A ferromagnet with one antiferromagnetic bond on a graph of six sites and eight bonds

For spins ½, Dᵢⱼ = 1/4 − Sᵢ·Sⱼ projects a pair on its singlet. Up to which K is the polarized state, of energy 0, a ground state?
  (a) H = 4D₁₂ + D₁₃ + D₂₄ + D₃₅ + D₃₆ + D₄₆ + 4D₅₆ − K·D₂₃
  (b) H = D₁₂ + 4D₁₃ + 2D₂₃ + D₂₄ + 4D₃₅ + 2D₃₆ + D₅₆ − K·D₄₆
  (c) H = D₁₂ + D₁₃ + D₂₃ + D₂₄ + D₃₆ + D₄₆ + D₅₆ − K·D₃₅
  (d) H = 4D₁₃ + D₂₃ + 3D₂₄ + 4D₃₅ + D₃₆ + 3D₄₆ + 3D₅₆ − K·D₁₂

Bounds are rounded outwards (lower ones down, upper ones up).

(a) By the octopus inequality of Caputo, Liggett and Richthammer, a star of positive couplings obeys Σᵢ JᵢDₖᵢ ≥ Σ JᵢJⱼDᵢⱼ/ΣJ, summed over the pairs of its ends, just as a star of conductances equals a mesh. Remove sites 1, 4, 5 and 6 in turn:
  4D₁₂ + D₁₃ ≥ (4/5)D₂₃
  D₂₄ + D₄₆ ≥ (1/2)D₂₆
  D₃₅ + 4D₅₆ ≥ (4/5)D₃₆, making (9/5)D₃₆
  (1/2)D₂₆ + (9/5)D₃₆ ≥ (9/23)D₂₃, making (137/115)D₂₃
So H ≥ (137/115 − K)D₂₃, whatever the number of flipped spins.

One flipped spin with amplitudes cᵢ has 2⟨ψ|Dᵢⱼ|ψ⟩ = (cᵢ − cⱼ)². Take the network's voltages, in reverse order: c₂ = 115, c₃ = 0,
  c₆ = (18c₃ + 5c₂)/23 = 25
  c₅ = (c₃ + 4c₆)/5 = 20
  c₄ = (c₂ + c₆)/2 = 70
  c₁ = (4c₂ + c₃)/5 = 92
Then 2⟨ψ|H|ψ⟩ = 4·23² + 92² + 45² + 20² + 25² + 45² + 4·5² − 115²K = 15755 − 13225K. The threshold is exactly K = 137/115 ≈ 1.1913.

Subtracting the mean of c leaves this unchanged, and makes the squared norm 27614 − 322²/6 = 31000/3. At K = 2, then, the ground-state energy is at least 137/115 − 2 = −93/115 ≥ −0.8087 and at most (15755 − 26450)/(2·(31000/3)) = −0.5175. Numerically (uncertified) it is −0.590.

(b) Remove sites 1, 2, 5 and 3 in turn:
  D₁₂ + 4D₁₃ ≥ (4/5)D₂₃, making (14/5)D₂₃
  (14/5)D₂₃ + D₂₄ ≥ (14/19)D₃₄
  4D₃₅ + D₅₆ ≥ (4/5)D₃₆, making (14/5)D₃₆
  (14/19)D₃₄ + (14/5)D₃₆ ≥ (7/12)D₄₆
So H ≥ (7/12 − K)D₄₆.

The voltages are c₄ = 24, c₆ = 0,
  c₃ = (19c₆ + 5c₄)/24 = 5
  c₅ = (4c₃ + c₆)/5 = 4
  c₂ = (14c₃ + 5c₄)/19 = 10
  c₁ = (c₂ + 4c₃)/5 = 6
Then 2⟨ψ|H|ψ⟩ = 4² + 4·1² + 2·5² + 14² + 4·1² + 2·5² + 4² − 24²K = 336 − 576K. The threshold is exactly K = 7/12 ≈ 0.5833.

The squared norm becomes 753 − 49²/6 = 2117/6. At K = 1, then, the ground-state energy is at least 7/12 − 1 = −5/12 ≥ −0.4167 and at most (336 − 576)/(2·(2117/6)) = −720/2117 ≤ −0.3401. Numerically it is −0.351.

(c) Remove sites 1, 2, 4 and 6 in turn:
  D₁₂ + D₁₃ ≥ (1/2)D₂₃, making (3/2)D₂₃
  (3/2)D₂₃ + D₂₄ ≥ (3/5)D₃₄
  (3/5)D₃₄ + D₄₆ ≥ (3/8)D₃₆, making (11/8)D₃₆
  (11/8)D₃₆ + D₅₆ ≥ (11/19)D₃₅
So H ≥ (11/19 − K)D₃₅.

The voltages are c₃ = 19, c₅ = 0,
  c₆ = (11c₃ + 8c₅)/19 = 11
  c₄ = (5c₆ + 3c₃)/8 = 14
  c₂ = (3c₃ + 2c₄)/5 = 17
  c₁ = (c₂ + c₃)/2 = 18
Then 2⟨ψ|H|ψ⟩ = 1² + 1² + 2² + 3² + 8² + 3² + 11² − 19²K = 209 − 361K. The threshold is exactly K = 11/19 ≈ 0.5789.

The squared norm becomes 1291 − 79²/6 = 1505/6. At K = 1, then, the ground-state energy is at least 11/19 − 1 = −8/19 ≥ −0.4211 and at most (209 − 361)/(2·(1505/6)) = −456/1505 ≤ −0.3029. Numerically it is −0.325.

(d) Remove sites 4, 5, 6 and 3 in turn:
  3D₂₄ + 3D₄₆ ≥ (3/2)D₂₆
  4D₃₅ + 3D₅₆ ≥ (12/7)D₃₆, making (19/7)D₃₆
  (3/2)D₂₆ + (19/7)D₃₆ ≥ (57/59)D₂₃, making (116/59)D₂₃
  4D₁₃ + (116/59)D₂₃ ≥ (29/22)D₁₂
So H ≥ (29/22 − K)D₁₂.

The voltages are c₁ = 88, c₂ = 0,
  c₃ = (59c₁ + 29c₂)/88 = 59
  c₆ = (38c₃ + 21c₂)/59 = 38
  c₅ = (4c₃ + 3c₆)/7 = 50
  c₄ = (c₂ + c₆)/2 = 19
Then 2⟨ψ|H|ψ⟩ = 4·29² + 59² + 3·19² + 4·9² + 21² + 3·19² + 3·12² − 88²K = 10208 − 7744K. The threshold is exactly K = 29/22 ≈ 1.3182.

The squared norm becomes 15530 − 254²/6 = 14332/3. At K = 2, then, the ground-state energy is at least 29/22 − 2 = −15/22 ≥ −0.6819 and at most (10208 − 15488)/(2·(14332/3)) = −1980/3583 ≤ −0.5526. Numerically it is −0.571.